Searching for the best lower bound from a fixed number of operators: 3 electrons in 3 orbitals of the radical [NH]C1=NC1

The radical C₂H₃N₂ (SMILES [NH]C1=NC1, with its heavy atoms numbered from the left). Bond lengths in Å: C2–N3 1.27; N3–C4 1.42; C2–C4 1.56. We keep 3 electrons in 3 localized ROHF/cc-pVDZ orbitals of the doublet, and freeze the other 26. Filled in the mean field: 1 = σ(C2–N3–C4). Half filled: 2 = sp(N1) − p(N3) + p(C4). Empty: 3 = σ*(C2–C4).

Let a_p and b_p remove an up and a down electron from orbital p, and E_pq = a_p†a_q + b_p†b_q. Then H = Σ h_pq E_pq + ½ Σ (pq|rs) (E_pq E_rs − δ_qr E_ps) is defined by these rounded integrals, with h_pq = h_qp and (pq|rs) = (qp|rs) = (rs|pq). Any others are set to zero. That can drop small repulsion integrals, apart from their mean field, which we add to h. With that and the rounding, this H is only a model of the active space. Energies are in millihartree.
h11 = −2089, h22 = −1183, h33 = −889, h12 = −10, h13 = −29
(11|11) = 677, (11|22) = 441, (11|33) = 537, (22|22) = 396, (22|33) = 406, (33|33) = 566
(12|12) = 72, (13|13) = 83, (23|23) = 61
(11|12) = 5, (11|13) = 29, (22|12) = 4, (22|13) = −10, (22|23) = 11, (33|12) = −57, (33|13) = 43, (33|23) = 2
(12|23) = −21, (13|23) = −52

E₀ is the lowest energy of this finite-basis H for 3 electrons with total spin 1/2. ⟨H⟩ is linear in the moments γ_pq = ⟨E_pq⟩ and Γ(pq|rs) = ⟨E_pq E_rs⟩ − δ_qr γ_ps, the spin-free one- and two-electron reduced density matrices (RDMs). As H is real, we can take the state to be real, with γ_pq = γ_qp and Γ(pq|rs) = Γ(rs|pq) = Γ(qp|sr). Minimizing ⟨H⟩ over all values of the moments that meet a chosen set of necessary conditions is a semidefinite program, and gives a lower bound (the variational 2-RDM method, or bootstrap).

Our operators are the excitations E_pq, the triplet excitations M_pq = √6 b_p†a_q, the singlet pairs S_pq = b_q a_p + b_p a_q, the triplet pairs T_pq = √6 a_q a_p, the hole pairs S† and T†, and c_p = √2 a_p and c†. The square roots only clear fractions. Averaging a state over all directions of its spin leaves γ and Γ unchanged, so we always do so, for trial states too. Then γ and Γ determine the averages of our operators' products. Normal ordering gives
⟨E_pq†E_rs⟩ = δ_pr γ_qs + Γ(qp|rs)
⟨M_pq†M_rs⟩ = 3δ_pr γ_qs − Γ(qp|rs) − 2Γ(qs|rp)
⟨S_pq†S_rs⟩ = Γ(pr|qs) + Γ(ps|qr)
⟨T_pq†T_rs⟩ = Γ(pr|qs) − Γ(ps|qr)
For holes, add 2δ_pq w_rs + 2δ_rs w_pq − δ_ps w_rq − δ_rq w_ps to each Γ(pq|rs), where w = δ − γ.

The N-representability conditions that we impose are:
- Sum rules, two for the number of electrons and one for the total spin: R = Σ γ_pp − 3, R_pq = Σ_r Γ(pq|rr) − 2γ_pq and V = Σ Γ(pq|qp) are zero.
- Box bounds: 0 ≤ γ_pp ≤ 2, 0 ≤ Γ(pp|qq) ≤ 4, and any other γ is within ±1 and Γ within ±2.
- ⟨A†A⟩ ≥ 0 for each single operator A above.
- The square O†O has ⟨O†O⟩ ≥ 0 for every real combination O of the operators in a chosen basis, so that their moment matrix ⟨A†B⟩ is positive semidefinite. It has a block for each type of operator, and the constant 1 counts as type E. Complete blocks give the P (S, T), Q (S†, T†) and G (E, M) conditions.

This H is small enough to diagonalize, so we do that first. To make a trial state, we take the main kets of the exact lowest state, and optimize and round their amplitudes. This trial state, which we don't normalize, gives an upper bound. In its kets, pq creates the singlet pair a_p†b_q† + a_q†b_p†, pp creates a_p†b_p†, and a lone p creates a_p†.
ψ = 200|11 2⟩ − 8|33 2⟩ − 7|33 1⟩ − 4|23 1⟩ − 2|13 2⟩
Its energy is U ≈ −3879.636, and its correlation energy, counted from its first ket, is 5.6. The orbitals hold 1.99, 1.00 and 0.01 electrons. By the gap we mean U minus the lower bound, and by a gain or loss a rise or fall of the lower bound. We also solve with complete blocks beforehand, and use that bound and E₀ to judge our progress and decide when to stop.

We start with an empty basis. The bound is then −5464.

We may add 14 operators, and want the smallest gap. We first choose them greedily. At each step we look for single operators or small groups that would rule out the current minimizer, and shortlist them, mainly by cheap estimates that use ψ. We try each candidate by solving again, and keep the one that raises the bound most per operator. Those that we show or work through are picked afterwards: the winner, and a sample that favours large gains and violations. Choices are made before rounding, and ties or very near ties are broken arbitrarily. Gains, losses and computed bounds follow from the rounded gaps, so a very small gain or loss shows as zero. Moments, matrix entries, weights and other diagnostics are each rounded from unrounded values, so they can disagree in the last digits, or show as zero when small. Numbers are computed in floating point unless they are called proved. Proved bounds are rounded outwards, and the windows between them come from the printed numbers, as do percentages. By the minimizer we mean the optimal moments, taken near their analytic centre if they aren't unique.

In tables, O combines the new operators, and perhaps some already in the basis, so that its square has a negative average at the minimizer.

Steps 1 to 4, showing only what we keep:
step | gap | add | O | ⟨O†O⟩ | in ψ | gain
1 | 1584 | S13, S23 | S13 − S23 | −8.0 | <0.01 | 416
2 | 1168 | S12, S22, S33 | S22 + S33 − 0.9 S12 | −22 | 0.7 | 748
3 | 420 | S11 | S11 + S13 + S22 | −12 | 4.0 | 347
4 | 72.7 | T13, T23 | T13 − T23 | −8.0 | <0.01 | 39.9

The dual solution is a certificate: it writes ⟨H⟩ as the bound plus nonnegative terms, such as weighted squares. A term's slack is its value in ψ, so the slacks add up to the gap and show where the bound, or ψ, falls short. In a tight certificate, an operator's square can therefore have a large weight only if the operator nearly annihilates ψ. A certificate's split into squares isn't unique, so squares that we quote in different places can come from different splits.

Step 5. The gap is 32.8. We try 22 candidates, and show 11.
(a) The minimizer has Γ(13|22) = 2 (0.00 in ψ; coefficient −20 in ⟨H⟩, counting every term with this moment), Γ(12|23) = −1.92 (0.03 in ψ; coefficient −42 in ⟨H⟩), Γ(11|22) = 1.98, Γ(12|21) = −1.00, Γ(22|33) = 0.00 and Γ(23|32) = 0.00. For O = T23 + 0.7 T12,
⟨O†O⟩ = [Γ(22|33) − Γ(23|32)] + 0.49[Γ(11|22) − Γ(12|21)] + 1.4[Γ(12|23) − Γ(13|22)] = 0.00 + 1.46 − 5.49 = −4.03, against 1.5 in ψ.
Adding T12 would constrain Γ(13|22), whose box-bound term has slack 14.0. It gains 13.7.
(b) The minimizer has γ13 = 0.95 (0.00 in ψ; coefficient −58 in ⟨H⟩), γ11 = 1.98, γ33 = 0.02, Γ(11|33) = 0.02, Γ(13|31) = 0.00, Γ(13|33) = 0.01 and Γ(33|33) = 0.02. For O = M33 − 0.4 M31,
⟨O†O⟩ = [3γ33 − 3Γ(33|33)] + 0.16[3γ11 − 2Γ(11|33) − Γ(13|31)] − 0.8[3γ13 − 3Γ(13|33)] = 0.00 + 0.94 − 2.26 = −1.32, against 1.0 in ψ.
Adding M31 and M33 gains 12.8.
Gains from other candidates: E13 and E22 → 13.1; M11, M12 and M13 → 21.0; M11 and M13 → 14.6; M12 and M32 → 11.8; M13 and M22 → 10.5; S11† and S12† → 6.7; S12† and S22† → 6.7; S12† and S23† → 11.6; S13† and S33† → 10.9.
We keep T12. The new certificate has T12 in the square of T23 + 0.012 T12, with weight 143, and its cross terms with T12 supply −3.5 of the coefficient −20 of Γ(13|22) in ⟨H⟩.

Step 6. The gap is 19.13. We try 22 candidates, and show 11.
Slack in each block or other part of the certificate, leaving out any that rounds to zero: single operators 0.7, S 17.4, T 1.0.
Terms with most slack, taking at most one from each block: the square of S22 + 0.42 S33 + 0.38 S13 + 0.22 S11 + … with weight 80 has 13.9.
(a) The minimizer has Γ(11|12) = −0.98 (0.00 in ψ; coefficient 10 in ⟨H⟩), γ11 = 1.98, γ12 = −0.43, γ22 = 1.00, Γ(11|11) = 1.96, Γ(11|22) = 1.98 and Γ(12|21) = −1.00. For O = M11 − M12,
⟨O†O⟩ = [3γ11 − 3Γ(11|11)] + [3γ22 − 2Γ(11|22) − Γ(12|21)] − 2[3γ12 − 3Γ(11|12)] = 0.06 + 0.04 − 3.30 = −3.20, against less than 0.01 in ψ.
Adding M11 and M12 gains 6.48.
(b) For O = M11 − 0.6 M21,
⟨O†O⟩ = [3γ11 − 3Γ(11|11)] + 0.36[3γ11 − 2Γ(11|22) − Γ(12|21)] + 3.6Γ(11|12) = 0.06 + 1.07 − 3.53 = −2.40, against 1.1 in ψ.
Adding M11 and M21 gains 5.74.
(c) For O = E12 + 0.4,
⟨O†O⟩ = [γ22 + Γ(12|21)] + 0.16 + 0.8γ12 = 0.000 + 0.160 − 0.344 = −0.184, against 0.16 in ψ.
Adding the constant and E12 gains 5.27.
Gains from other candidates: E11 and E12 → 5.88; E11, E12 and E22 → 6.57; M11, M12 and M21 → 9.88; M11 and M13 → 1.82; M11, M21 and M22 → 5.74; S11† and S12† → 6.70; S11†, S12† and S22† → 14.84; T13† and T23† → 4.99.
We keep S11†, S12† and S22†. Since S11† puts an electron into the nearly full σ(C2–N3–C4), it nearly annihilates ψ, and its square averages to only 0.0064 there. The new certificate has S11† in the square of S11† + 0.51 S22† + 0.21 S12†, with weight 34, and its cross terms with S11† supply 68 of the coefficient 72 of Γ(12|12) in ⟨H⟩.

If a square averages to −v at the minimizer, forcing it up to zero should raise the bound by about kv²/2, where k is its stiffness. A new operator often gains more than that, since it allows other squares too. One extra solve gives the stiffness of every square: 1/k = gᵀ(∇²Φ)⁻¹g, where g is the gradient of that average with respect to the independent moments, and Φ = −μ Σ log det is the interior-point solver's barrier, summed over the blocks and scalar inequalities, at the central path's point with μ = gap/200. These estimates can be a poor guide, so we leave them out at steps where box bounds account for much of the gap, and out of a step's table, or its set of worked examples, if that has an estimate far above the gap.

Step 7. The gap is 4.29. We try 22 candidates, and show 8.
Terms with most slack: the square of S13 + 0.99 S33 + 0.71 S23 − 0.14 S12 + … with weight 103 has 1.8; the square of T23 + … with weight 82 has 0.6; the square of E12 with weight 240 has 0.6.
The off-diagonal moments that lower the minimizer's energy most, relative to ψ, are Γ(13|13) = −0.13 (−0.08 in ψ; coefficient 83 in ⟨H⟩), Γ(11|13) = −0.06 (0.00 in ψ; coefficient 58 in ⟨H⟩), Γ(13|22) = 0.07 (0.00 in ψ; coefficient −20 in ⟨H⟩) and Γ(13|23) = 0.041 (0.035 in ψ; coefficient −104 in ⟨H⟩).
The minimizer has γ23 = 0.05 (0.00 in ψ; coefficient 0 in ⟨H⟩) and Γ(12|31) = −0.09 (0.00 in ψ; coefficient 0 in ⟨H⟩). For A = M12 and B = M13,
⟨A†A⟩ = 3γ22 − 2Γ(11|22) − Γ(12|21) = 0.008
⟨A†B⟩ = 3γ23 − 2Γ(11|23) − Γ(12|31) = 0.043, ⟨B†B⟩ = 3γ33 − 2Γ(11|33) − Γ(13|31) = 0.02
So O = A − 0.8B has ⟨O†O⟩ = −0.048, against 0.013 in ψ.
Adding M12 and M13 would give the enlarged matrix the lowest eigenvalue −0.029, whose eigenvector's square has stiffness 39, which suggests a gain of 0.02. They gain 0.00.
Other candidates:
add | lowest eigenvector of the enlarged matrix | eigenvalue −v | eigenvector's square in ψ | k | kv²/2 | gain
E12, E13 | 0.7 E12 + 0.7 E13 | −0.035 | 0.0044 | 39 | 0.02 | 0.00
M11, M13 | 0.7 M11 − 0.7 M13 | −0.17 | 0.010 | 110 | 1.6 | 1.34
M23, M33 | 0.9 M33 + 0.4 M23 | −0.0041 | 0.0010 | 19000 | 0.16 | 0.22
S13† | 0.7 S13† + 0.7 S11† + 0.2 S12† + 0.03 S22† | −0.13 | 0.002 | 150 | 1.3 | 1.61
S23† | 0.7 S22† − 0.6 S12† + 0.3 S11† + 0.1 S23† | −0.014 | 0.017 | 180 | 0.02 | 0.01
S33† | 0.9 S11† + 0.3 S22† − 0.2 S12† + 0.06 S33† | −0.014 | 0.0029 | 9600 | 0.94 | 0.72
T12†, T13† | 0.8 T13† − 0.6 T12† | −0.025 | 0.0061 | 41 | 0.01 | 0.00
We keep S13†, which puts a singlet pair into σ(C2–N3–C4) and σ*(C2–C4). Since S13† puts an electron into the nearly full σ(C2–N3–C4), it nearly annihilates ψ, and its square averages to about 0 there. The new certificate has S13† in the square of S13† + 0.07 S11† + 0.06 S22† + …, with weight 174, and its cross terms with S13† supply −48 of the coefficient −58 of γ13 in ⟨H⟩.

Step 8. The gap is 2.677. We try 2 candidates.
Terms with most slack: the square of T23 + 0.07 T13 − 0.05 T12 with weight 95 has 0.9; the square of S23 − 0.17 S22 − 0.12 S13 − 0.08 S12 + … with weight 217 has 0.7.
(a) The minimizer has Γ(12|23) = 0.10 (0.03 in ψ; coefficient −42 in ⟨H⟩) and γ13 = −0.031 (0.000 in ψ; coefficient −58 in ⟨H⟩). For A = S12† and B = S23†,
⟨A†A⟩ = 2 − γ11 − γ22 + Γ(11|22) + Γ(12|21) = 0.001
⟨A†B⟩ = −γ13 + Γ(12|23) + Γ(13|22) = 0.100, ⟨B†B⟩ = 2 − γ22 − γ33 + Γ(22|33) + Γ(23|32) = 1.00
So O = A − 0.1B has ⟨O†O⟩ = −0.0090, against 0.0075 in ψ.
Adding S23† would give eigenvalue −0.010 and stiffness 5800, so we expect 0.29. It gains 0.292.
(b) The minimizer has Γ(12|12) = −0.005 (0.000 in ψ; coefficient 72 in ⟨H⟩) and Γ(13|13) = −0.112 (−0.080 in ψ; coefficient 83 in ⟨H⟩). For A = S11†, B = S22† and C = S33†,
⟨A†A⟩ = 4 − 4γ11 + 2Γ(11|11) = 0.012
⟨A†B⟩ = 2Γ(12|12) = −0.0100, ⟨B†B⟩ = 4 − 4γ22 + 2Γ(22|22) = 0.008
⟨A†C⟩ = 2Γ(13|13) = −0.22, ⟨B†C⟩ = 2Γ(23|23) = 0.00, ⟨C†C⟩ = 4 − 4γ33 + 2Γ(33|33) = 3.98
So O = A + 0.7B + 0.06C has ⟨O†O⟩ = −0.010, against 0.0040 in ψ.
Adding S33† would give eigenvalue −0.0090 and stiffness 10000, so we expect 0.41. It gains 0.285.
We keep S23†.

With 14 operators added, the bound is −3882.021 and the gap is 2.385.

Later choices can make earlier ones redundant, so we next try swaps. We take out each of the added operators in turn, try up to 20 likely others in its place, and list the best of them. For up to seven rounds we make the best swap, unless it gains very little. After the first round, a table may show only the best swap and a random sample of the others.

Swap 1. The gap is 2.385.
take out | gap without it | put in | gap then
S11 | 163.4 | S33† | 4.00
S12 | 211.1 | S33† | 7.85
S13 | 19.58 | S33† | 12.90
S22 | 126.5 | S33† | 12.22
S23 | 10.78 | S33† | 6.80
S33 | 499 | S33† | 20.16
S11† | 11.62 | S33† | 11.37
S12† | 2.929 | S33† | 2.549
S13† | 4.28 | S33† | 3.26
S22† | 10.25 | S33† | 9.08
S23† | 2.677 | S33† | 2.392
T12 | 2.533 | S33† | 1.080
T13 | 2.394 | S33† | 1.080
T23 | 2.563 | S33† | 1.080
Without T12, the minimizer has Γ(13|13) = −0.12 (−0.08 in ψ; coefficient 83 in ⟨H⟩). For A = S11† and B = S33†,
⟨A†A⟩ = 4 − 4γ11 + 2Γ(11|11) = 0.002
⟨A†B⟩ = 2Γ(13|13) = −0.24, ⟨B†B⟩ = 4 − 4γ33 + 2Γ(33|33) = 3.98
So O = A + 0.06B has ⟨O†O⟩ = −0.012, against 0.0016 in ψ.
We swap T12 for S33†.

Swap 2. The gap is 1.080.
take out | gap without it | put in | gap then
S11 | 4.10 | T12 | 4.00
S12 | 7.85 | – | –
S13 | 12.95 | T12 | 12.90
S22 | 12.26 | T12 | 12.22
S23 | 7.68 | T12 | 6.80
S33 | 21.35 | T12 | 20.16
S11† | 12.63 | T12 | 11.37
S12† | 2.645 | T12 | 2.549
S13† | 4.41 | T12 | 3.26
S22† | 9.09 | T12 | 9.08
S23† | 2.498 | T12 | 2.392
S33† | 2.533 | T12 | 2.385
T13 | 1.080 | – | –
T23 | 1.080 | – | –
These swaps would gain very little, if anything, so we stop.

A greedy search favours the blocks that it has already opened. So for each block that lacks more than 3 operators at the start, we also try filling it first, and using the others only once it stops gaining. In both stages we undo any last steps that gain little per operator. These are the operators picked, with the gap after each:
Block E first: E13, E22, E23 and E32 → 859; E12, E21 and E33 → 189.5; E31 → 37.3; the constant → 13.57; S11†, S22† and S33† → 6.35; S12† → 4.81; S23† → 4.39.
Block M first: M13 and M23 → 1212; M31 → 858; M21 → 635; M12 → 411; M32 → 208.2; M33 → 51.3; M11 → 16.60; M22 → 11.77; S22 and S33 → 6.83; S11† and S22† → 1.369; S12† → 1.055.
Block S first: we end with the same operators as the greedy search.
Block S† first: S13† and S23† → 1277; S12†, S22† and S33† → 582; S11† → 206.6; M13, M23 and M33 → 47.8; M12 → 19.00; M32 → 13.86; M31 → 6.51; M22 → 4.50; M11 → 3.97.
We also try a beam search, with a tighter shortlist. It extends each basis by only its most promising candidates, and keeps the best four such bases of each size, counting those with equal gaps as one. It picks these, with the gap after each: M13 and M23 → 1212; M32 → 889; M12 → 572; M33 → 411; M31 → 203.9; M11 → 168.9; S11† and S22† → 26.95; M22 → 7.15; S12† → 4.95; S23† → 4.52; S22 and S33 → 0.965.

We can also work downwards, by completing blocks and then repeatedly dropping the new operators that the certificate needs least, until few enough are left:
blocks completed | new operators | gap with them all | left after pruning | gap
all | 43 | 0.199 | M13, M22, M23, M31, M32, S12, S13, S23, S11†, S12†, S13†, S22†, S23†, T12† | 48.8

The best choice that we kept is M11, M12, M13, M22, M23, M31, M32, M33, S22, S33, S11†, S12†, S22† and S23†, with a gap of 0.965 against the greedy 2.385. It has 6 operators in common with the greedy choice.

Completing every block, which gives all of P, Q and G, would leave a gap of 0.199. Adding the T1 and T2 conditions as well, ⟨O†O + OO†⟩ ≥ 0 for every cubic O, would leave 0.024.

For a proof in whole numbers, we take the conditions that we chose, and leave out operators or split blocks wherever that loses little. We then search for whole numbers near their sum-of-squares certificate for 400⟨H⟩, by lattice reduction and simulated annealing, having found nothing good enough for 10⟨H⟩, 20⟨H⟩, 40⟨H⟩ or 100⟨H⟩. Each Gram matrix Z below is given by its lower triangle. It is positive semidefinite, since in Gaussian elimination every pivot is positive, and so Σ Z_AB ⟨A†B⟩ ≥ 0.

M13: 132867
M33: −5556 27577
M11: −3589 −16123 26740
M12: 3397 18628 −9276 15908
M23: −16197 1487 −1419 2800 5069
M32: 6210 −55 −279 312 −740 292
M31: −5533 168 68 −160 723 −259 232
M22: 3834 −436 0 −126 −499 177 −159 114
Pivots: 132867, 27345, 16959, 2704, 20, 0.17, 0.04, 0.07

S22: 12019
S33: 4990 2077
Pivots: 12019, 5.3

S22†: 23452
S12†: 19153 16724
S11†: 7200 5628 2284
S23†: −831 −738 −240 33
Pivots: 23452, 1082, 15, 0.19

Single squares, with |O|² = O†O: 73823|S13†|²
Sum rules: −422713 R + 197060 R11 − 74168 R12 + 2074 R13 − 5568 R22 + 10192 R23 + 177785 R33 + 13992 V
Subtract the averages of all these from 400⟨H⟩. For example, these coefficients of 400⟨H⟩ split as follows:
Γ(12|21): 28800 = −15908 (M) + 16724 (S†) + 27984 (sum rules)
Γ(12|23): −16800 = −15324 (M) − 1476 (S†)
Γ(12|33): −45600 = 28568 (M) − 74168 (sum rules)
Γ(13|13): 33200 = 33198 (M) + 2 (remainder)
Γ(13|23): −41600 = −41598 (M) − 2 (remainder)
The remainder is −1552243 − 2γ12 − 2γ13 + 2γ23 + 84Γ(11|33) + 2Γ(12|31) + 2Γ(13|13) − 2Γ(13|23) − 2Γ(13|33) + 176Γ(22|22), which by the box bounds is at least −1552265.
So E₀ ≥ −1552265/400. The computed bound was −3880.601, so this shorter proof gives up 0.062.

With the trial state, we have proved −3880.663 ≤ E₀ ≤ −3879.636, a window of 1.027, or 18% of ψ's correlation energy. Our earlier diagonalization gave E₀ ≈ −3879.661, so the lower bound is off by 1.002 and the upper by 0.025.